Onsager's bound for 62 line charges in a round harmonic trap

62 classical line charges (or point vortices) move in a plane: 50 of kind A (charge q = 2, stiffness s = 1), 2 of kind B (charge q = 1, stiffness s = 2) and 10 of kind C (charge q = 1, stiffness s = 6). A pair at distance r has the energy −qq′ ln r, and the trap gives each particle qsρ²/2, where ρ is its distance from the centre. A charge 10 of the same sign is fixed at the centre. Enclose the lowest energy E₀.

Bounds are rounded outwards (lower ones down, upper ones up). Percentage gaps come from the printed bounds.

Onsager's idea is to smear each charge over a disc of radius a. By Newton's theorem that can only lower the repulsions, and it adds the self-energy q²(1/8 − ½ ln a). The result is a charged fluid, whose energy is convex in its density, so it can't lie below the fluid's equilibrium.

The fluid. A layer that encloses the charge y balances at ρ² = y/s, and adds (y/2)(1 − ln(y/s)) per unit charge, whose integral is y²(3/8 − ¼ ln(y/s)). Stiffer kinds lie inside, with empty gaps between them.
kind | y | ρ | energy
C | 10 to 20 | 1.291 to 1.826 | 4.873
B | 20 to 22 | 3.162 to 3.317 | −28.387
A | 22 to 122 | 4.69 to 11.045 | −12101.746
The total is −12125.260.

Smearing also raises a particle's trap energy by (1/4)qsa². The two costs are least at a² = q/s, when the disc has the fluid's density, and then total q²(3/8 − ½ ln a). The table uses the unrounded a.
kind | a | cost each | cost in all
A | 1.4142 | 0.80685 | 40.343
B | 0.7071 | 0.54829 | 1.097
C | 0.4082 | 0.82294 | 8.229
Subtracting 49.669 gives E₀ ≥ −12174.93.

The best of 300 numerical descents gives −12174.93 ≤ E₀ ≤ −12171.28. Its particles lie at these ρ:
kind | fluid | crystal | 2a | median distance to the nearest particle of any kind
A | 4.69–11.05 | 50 at 5.60–10.07 | 2.83 | 2.37
B | 3.16–3.32 | 2 at 3.24–3.25 | 1.41 | 1.83
C | 1.29–1.83 | 10 at 1.53–1.57 | 0.82 | 0.92

Overlapping discs account for 7.1% of the gap (uncertified, from unrounded values): 68 AA pairs within 2.83, the closest at 2.32. The rest is the smeared crystal's energy above the fluid's. Relative to Σq² = 212, the gap is 1.7%. Other shapes, each at its best size, do no better:
smearing | lower bound | gap
hollow rings | −12185.2 | 6.6%
Gaussian clouds | −12179.03 | 3.7%
discs of one radius, 1.137 | −12191.2 | 9.4%